Shooting with a truncated series for a Coulomb-plus-linear potential in three dimensions

(a) A particle in three dimensions has H = −∇² + V with V = r/2 − 6/r (ħ²/2m = 1). E₀ is its lowest energy. Enclose E₀ with a few terms of a Taylor series.
(b) As in (a), with V = r/2 − 10/r.

(a) The ground state has no node, so work among radial states. Here ∇²ψ = ψ″ + 2ψ′/r, with weight r².

Solve (H − E)Pφ = 0 by a series P = Σcₙrⁿ with c₀ = 1, and cut it off, leaving (H − E)Pφ = Rφ. If P > 0 and R ≥ 0, Barta's inequality gives E₀ ≥ E. If R ≤ 0 up to a first zero of P, then Pφ cut off there is a trial state, and E₀ ≤ E.

With E = −44/5 and φ = e^(−5r/2), n(n + 1)cₙ = (5n − 6)cₙ₋₁ + (51/20)cₙ₋₂ + (1/2)cₙ₋₃. So c₁ = (−1)/2 = −1/2 and c₂ = (−2 + 51/20)/6 = 11/120. Stopping there,
  P = 11r²/120 − r/2 + 1 = (1/16)(r − 4)² + 7r²/240 > 0
  R = 11r³/240 − 13r²/800 + r/20 = (11/240)r(r − 39/220)² + 17093r/352000 ≥ 0
so E₀ ≥ −44/5 = −8.8.

With E = −87/10 and φ = e^(−3r), n(n + 1)cₙ = (6n − 6)cₙ₋₁ − (3/10)cₙ₋₂ + (1/2)cₙ₋₃. So c₁ = 0/2 = 0 and c₂ = (−3/10)/6 = −1/20. Stopping there,
  P(6) = 1 − 9/5 < 0
  −R = r³/40 − 3r²/200 + r/10 = (1/40)r(r − 3/10)² + 391r/4000 ≥ 0 up to r = 6
so E₀ ≤ −87/10 = −8.7.

With E = −35/4 and φ = e^(−7r/2), n(n + 1)cₙ = (7n − 6)cₙ₋₁ − (7/2)cₙ₋₂ + (1/2)cₙ₋₃. So c₁ = 1/2, c₂ = (4 − 7/2)/6 = 1/12, c₃ = (5/4 − 7/4 + 1/2)/12 = 0 and c₄ = (−7/24 + 1/4)/20 = −1/480. Stopping there,
  P(11) = 1 + 11/2 + 121/12 − 14641/480 < 0
  −R = r⁵/960 − 7r⁴/960 + 3r³/160 = (1/960)r³(r − 7/2)² + 23r³/3840 ≥ 0 up to r = 11
so E₀ ≤ −35/4 = −8.75.

So −8.800 ≤ E₀ ≤ −8.750, a gap of 0.54% of the kinetic energy (9.24). Numerically (uncertified) E₀ ≈ −8.7522. On the same scale the lower bound misses it by 0.52%, and the upper bounds −8.700 and −8.750 by 0.56% and 0.024%.

(b) With E = −249/10 and φ = e^(−9r/2), n(n + 1)cₙ = (9n − 10)cₙ₋₁ + (93/20)cₙ₋₂ + (1/2)cₙ₋₃. So c₁ = (−1)/2 = −1/2 and c₂ = (−4 + 93/20)/6 = 13/120. Stopping there,
  P = 13r²/120 − r/2 + 1 = (1/16)(r − 4)² + 11r²/240 > 0
  R = 13r³/240 + 203r²/800 + r/60 ≥ 0
so E₀ ≥ −249/10 = −24.9.

With E = −124/5 and φ = e^(−5r), n(n + 1)cₙ = (10n − 10)cₙ₋₁ − (1/5)cₙ₋₂ + (1/2)cₙ₋₃. So c₁ = 0/2 = 0 and c₂ = (−1/5)/6 = −1/30. Stopping there,
  P(7) = 1 − 49/30 < 0
  −R = r³/60 − r²/150 + r/6 = (1/60)r(r − 1/5)² + 83r/500 ≥ 0 up to r = 7
so E₀ ≤ −124/5 = −24.8.

So −24.900 ≤ E₀ ≤ −24.800, a gap of 0.40% of the kinetic energy (25.1). Numerically (uncertified) E₀ ≈ −24.8503. On the same scale the lower bound misses it by 0.20%, and the upper by 0.20%.